Exactly solvable pieces for the spin-1/2 Heisenberg model on a six-coordinated hexagonal net, J = (1, 1/2, 1/2)

Spins 1/2 sit on an infinite six-coordinated hexagonal net. Its 3D cell has six sites (A1 to A6), and A6(0,−1,0) is A6 shifted by (0,−1,0) cells. Each cell's 18 bonds form three symmetry classes:
class 1, J₁ = 1: A1–A2, A1–A6(0,−1,0), A2–A4(0,−1,0), A3–A4, A3–A5, A5–A6 (making hexagons)
class 2, J₂ = 1/2: A1–A3, A1–A3(1,0,0), A2–A5, A2–A5(−1,−1,0), A4–A6(−1,0,0), A4–A6(−1,−1,0) (making chains)
class 3, J₃ = 1/2: A1–A1(0,0,1), A2–A2(0,0,1), A3–A3(0,0,1), A4–A4(0,0,1), A5–A5(0,0,1), A6–A6(0,0,1) (making chains)
H = Σ J Sᵢ·Sⱼ counts each bond once, with ħ = 1. Bound the ground-state energy per site, e.

Decimal bounds are rounded outwards (lower ones down, upper ones up). Gaps and percentages come from the printed numbers.

Let cₖ be the mean of ⟨S·S⟩ over class k. The classes have 1, 1 and 1 bonds per site, so e = c₁ + (1/2)c₂ + (1/2)c₃. An operator inequality on a small piece, averaged over its symmetry copies, constrains c₁, c₂ and c₃ in any state. Minimizing e under such constraints gives a lower bound. A piece's sites are numbered as listed, and a sum of spins shares its letter with its quantum number.

Single bonds allow −3/4 ≤ c₁, c₂, c₃ ≤ 1/4, so e ≥ −3/2, with the optimum c = (−3/4, −3/4, −3/4).

Stars.
(a) On the four-arm star {A1, A2, A3, A3(1,0,0), A6(0,−1,0)}, K = S₂+S₃+S₄+S₅ and T = S₁+K give S₁·K = (1/2)T(T+1) − (1/2)K(K+1) − 3/8, with minimum −3/2 at (K, T) = (2, 3/2) (next −1 at (1, 1/2), then 0 at (0, 1/2)). Its bonds 1–2, 1–5 (class 1) and 1–3, 1–4 (class 2) give 2c₁ + 2c₂ ≥ −3/2, which the last optimum's −3 violates.
(b) The four-arm star {A1, A2, A1(0,0,1), A1(0,0,−1), A6(0,−1,0)} has the levels of (a). Its bonds 1–2, 1–5 (class 1) and 1–3, 1–4 (class 3) give 2c₁ + 2c₃ ≥ −3/2, which the last optimum's −3 violates.
By (a) and (b), e = (1/4)(2c₁ + 2c₂) + (1/4)(2c₁ + 2c₃) ≥ −3/8 − 3/8 = −3/4, now at c = (−1/2, −1/4, −1/4).

Complete multipartite pieces.
(c) On the square {A1, A5, A2, A3} (opposite corners first), K = S₁+S₂, L = S₃+S₄ and T = K+L give K·L = (1/2)T(T+1) − (1/2)L(L+1) − (1/2)K(K+1), with minimum −2 at (K, L, T) = (1, 1, 0) (next −1 at (1, 1, 1)). Its bonds 1–3, 2–4 (class 1) and 1–4, 2–3 (class 2) give 2c₁ + 2c₂ ≥ −2, which the last optimum's −3/2 satisfies.
They gain nothing, as c = (−1/2, −1/4, −1/4) still satisfies all 3 inequalities kept for these pieces. The others are 2c₁ + 2c₃ ≥ −2, from equal weights on the square {A1, A2(0,0,1), A2, A1(0,0,1)} (opposite corners first); and 2c₂ + 2c₃ ≥ −2, from equal weights on the square {A1, A3(0,0,1), A3, A1(0,0,1)} (opposite corners first).

Trial states give upper bounds.
Put A2, A3 and A6 down and A1, A4 and A5 up, reversing with each step along the third axis. Then 6 of 6, 6 of 6 and 6 of 6 bonds are antiparallel, so c = (−1/4, −1/4, −1/4) and e ≤ −1/2 = −0.5.
On each antiparallel bond, with i up and j down, now apply exp(−2iθ SˣᵢSʸⱼ), and write s = sin θ, u = cos θ. These gates commute, and a partner of spin S shortens a site's mean spin by u^(2S). Summing 2S over a site's partners gives m = 6. With g = uᵐ⁻¹, a gated bond's ⟨S·S⟩ is multiplied by gᵢgⱼ + s(gᵢ + gⱼ):
  c₁ = −(1/4)u¹⁰ − (1/2)su⁵
  c₂ = −(1/4)u¹⁰ − (1/2)su⁵
  c₃ = −(1/4)u¹⁰ − (1/2)su⁵
At s = 0.18, c ≈ (−0.2949, −0.2949, −0.2949) and e ≤ −0.5898.

Each row keeps the pieces above it, except in the last column. Gaps run from the exact fractions above to the −0.5898 of the gated state, relative to its magnitude.
pieces added | inequalities kept for these pieces (the strongest for each left side) | e ≥ | gap | e ≥ from these and single bonds
single bonds | 6 | −1.5000 | 154% | −1.5000
stars | 16 | −0.7500 | 27% | −0.7500
complete multipartite pieces | 3 | −0.7500 | 27% | −1.0000
The last column also rests on:
  for complete multipartite pieces, e = (1/4)(2c₁ + 2c₂) + (1/4)(2c₁ + 2c₃) ≥ −1/2 − 1/2 = −1
Of the inequalities kept in all rows together, 14 aren't printed above, as no bound in the table needs them.

So −0.7500 ≤ e ≤ −0.5898. The gated state leaves slack 0.3204 in (a) and 0.3204 in (b). Multiplied by 1/4 and 1/4, that is 50% and 50% of the gap of 0.1602. With e ≤ −0.5898, single bonds and the lettered inequalities force c₁ ≤ 0.161.

Varying J₃ alone also uses:
  2c₁ + c₂ ≥ −5/4, from equal weights on the three-arm star {A1, A2, A3, A6(0,−1,0)}
  c₂ + 2c₃ ≥ −5/4, from equal weights on the three-arm star {A1, A3, A1(0,0,1), A1(0,0,−1)}
  2c₁ + 2c₂ + 2c₃ ≥ −2, from equal weights on the six-arm star {A1, A2, A3, A1(0,0,1), A1(0,0,−1), A3(1,0,0), A6(0,−1,0)}
The bound is then a broken line:
J₃ | optimal c | e ≥
0 to 1 | (−1/2, −1/4, −1/4) | −5/8 − (1/4)J₃
1 to 2 | (−1/4, −1/4, −1/2) | −3/8 − (1/2)J₃